Certifying the spin gap of a C₉H₉ cation with one pentagon in the Pariser–Parr–Pople model

The neutral parent is C₉H₉, with the SMILES [CH2]C(=C)C=C1C=CC=C1. Its nine carbons, numbered in that order, have one π orbital each, and the nine bonds are 1–2–3, 4–5–6–7–8–9, 2–4 and 5–9. The Hamiltonian is H = −t Σ hᵢⱼ + U Σ nᵢ↑nᵢ↓ + Σ Vᵢⱼ(nᵢ − 1)(nⱼ − 1), where hᵢⱼ = Σσ (c†ᵢσ cⱼσ + h.c.) hops along a bond. Here t = 2.4 eV and U = 11.13 eV. The geometry is idealized as flat, with bonds of 1.4 Å, regular rings, radial bonds from the rings and 120° angles in the chains; 1–2–4–5 and 2–4–5–9 are trans. The last sum has each pair of atoms once. At r Å apart, Vᵢⱼ is the Mataga–Nishimoto form U/(1 + Ur/14.4) rounded to 0.01 eV, which at the shortest distances gives 5.35 eV at 1.40 Å, 4.05 eV at 2.265 Å and 3.87 eV at 2.425 Å.

For eight π electrons in this finite lattice model, E(S) is the lowest energy with total spin S. Which spin lies lowest, and by how much?

Bounds are rounded outwards (lower ones down, upper ones up). Gaps and ratios come from the rounded numbers.

The Hückel levels are −5.2577, −4.0883, −2.0884, −1.4833, 0, 0.4757, 3.6354, 3.8833 and 4.9232 eV, so eight free electrons close a shell below a gap of 1.4833 eV. Atom by atom, the frontier orbitals are (0, 0, 0, 0, 0, 0.60, 0.37, −0.37, −0.60) at −1.4833 eV and (0.71, 0, −0.71, 0, 0, 0, 0, 0, 0) at 0 eV. The table has the first four of the five possible spins.

S | multiplets | free electrons | E(S) ≤ (Lanczos vector)
0 | 5,292 | −25.84 | −17.237
1 | 7,560 | −24.35 | −17.182
2 | 2,700 | −21.79 | −15.765
3 | 315 | −14.06 | −10.701

The trial states suggest Δ = E(1) − E(0) ≈ 0.055 eV, but a positive lower bound on Δ needs a lower bound on E(1) above −17.237 eV. We minimize ⟨H⟩ over moments for which ⟨A†B⟩ is a positive semidefinite matrix, and verify the dual solution in interval arithmetic. The sector enters as ⟨A†Z⟩ = 0 for Z = Σnᵢ − 8 and the total Sᶻ − S and S⁺, which annihilate a multiplet's top state. Rung 0 draws A and B from 1, cᵢσ, nᵢ, nᵢ↑nᵢ↓, cᵢ↑cᵢ↓ and the spins Sᵢ, and each later rung adds a family, all together with adjoints, spin-rotated images and i ↔ j.

rung | added | moments | seconds | E(0) ≥ | E(1) ≥ | Δ ≥ | Δ ≤
0 | – | 270 and 495 | 0.5 | −25.723 | −25.099 | −7.862 | 8.541
1 | nᵢ↓cᵢ↑ on the 9 atoms | 378 and 711 | 0.7 | −20.796 | −20.169 | −2.932 | 3.614
2 | c†ᵢσ cⱼσ′ and cᵢσ cⱼσ′ on the 9 bonds | 813 and 1879 | 7.1 | −19.561 | −18.982 | −1.745 | 2.379
3 | Sᶻᵢcⱼ↑ + S⁻ᵢcⱼ↓ on the 9 bonds | 1165 and 2583 | 12 | −18.752 | −18.357 | −1.120 | 1.570
4 | nᵢcⱼ↑ on the 9 bonds | 1728 and 3731 | 27 | −18.538 | −18.144 | −0.907 | 1.356

No rung proves Δ > 0: the last leaves 0.962 eV between the bounds on E(1), which is 17 times the expected gap. The differences of each rung's two lower bounds, 0.627, 0.579, 0.395 and 0.394 eV from rung 1 on, are only estimates. At rung 2, a rotation-invariant mixture with only ⟨S²⟩ ≥ 2 has 813 moments and gives E(1) ≥ −19.641 eV, a loss of 0.659 eV. Keeping Sᶻ = 1 but dropping the condition on S⁺ gives −19.025 eV, a loss of 0.043 eV.

Some uncertified moments at rung 4, beside the trial states', are:

moment | S = 0, optimum | S = 0, trial | S = 1, optimum | S = 1, trial
⟨Sᶻ₁⟩ | 0.000 | 0.000 | 0.247 | 0.280
⟨Sᶻ₂⟩ | 0.000 | 0.000 | −0.030 | −0.061
⟨Sᶻ₃⟩ | 0.000 | 0.000 | 0.272 | 0.292
⟨Sᶻ₄⟩ | 0.000 | 0.000 | 0.060 | −0.003
⟨Sᶻ₅⟩ | 0.000 | 0.000 | 0.021 | −0.028
⟨Sᶻ₆⟩ | 0.000 | 0.000 | 0.148 | 0.225
⟨Sᶻ₇⟩ | 0.000 | 0.000 | 0.066 | 0.034
⟨Sᶻ₈⟩ | 0.000 | 0.000 | 0.071 | 0.038
⟨h₁₂⟩ | 1.134 | 1.103 | 1.077 | 1.114
⟨h₂₃⟩ | 1.104 | 1.088 | 1.044 | 1.094
⟨h₂₄⟩ | 0.886 | 0.899 | 0.972 | 0.872
⟨h₄₅⟩ | 1.228 | 1.263 | 1.124 | 1.270
⟨h₅₆⟩ | 0.859 | 0.883 | 0.903 | 0.880
⟨h₅₉⟩ | 0.870 | 0.886 | 0.907 | 0.881
⟨h₆₇⟩ | 1.143 | 0.970 | 1.056 | 0.974
⟨h₇₈⟩ | 1.065 | 1.297 | 1.109 | 1.294
electrons per orbital at −2.0884 | 1.693 | 1.831 | 1.597 | 1.839
electrons per orbital at −1.4833 | 1.312 | 0.995 | 1.188 | 0.994
electrons per orbital at 0.0000 | 0.758 | 1.000 | 0.883 | 1.000
electrons per orbital at 0.4757 | 0.259 | 0.161 | 0.340 | 0.146

For the plain Hubbard model on the same graph, in units of t, the first rungs give these lower bounds on Δ.

model | E(0) ≤ | E(1) ≤ | difference | rung 1 | rung 2 | rung 3
Hubbard, U = 1t | −8.987 | −8.686 | 0.301 | 0.114 | 0.127 | 0.216
Hubbard, U = 2t | −7.575 | −7.516 | 0.059 | −0.457 | −0.392 | −0.165
Hubbard, U = 4t | −5.927 | −5.896 | 0.031 | −1.013 | −0.819 | −0.434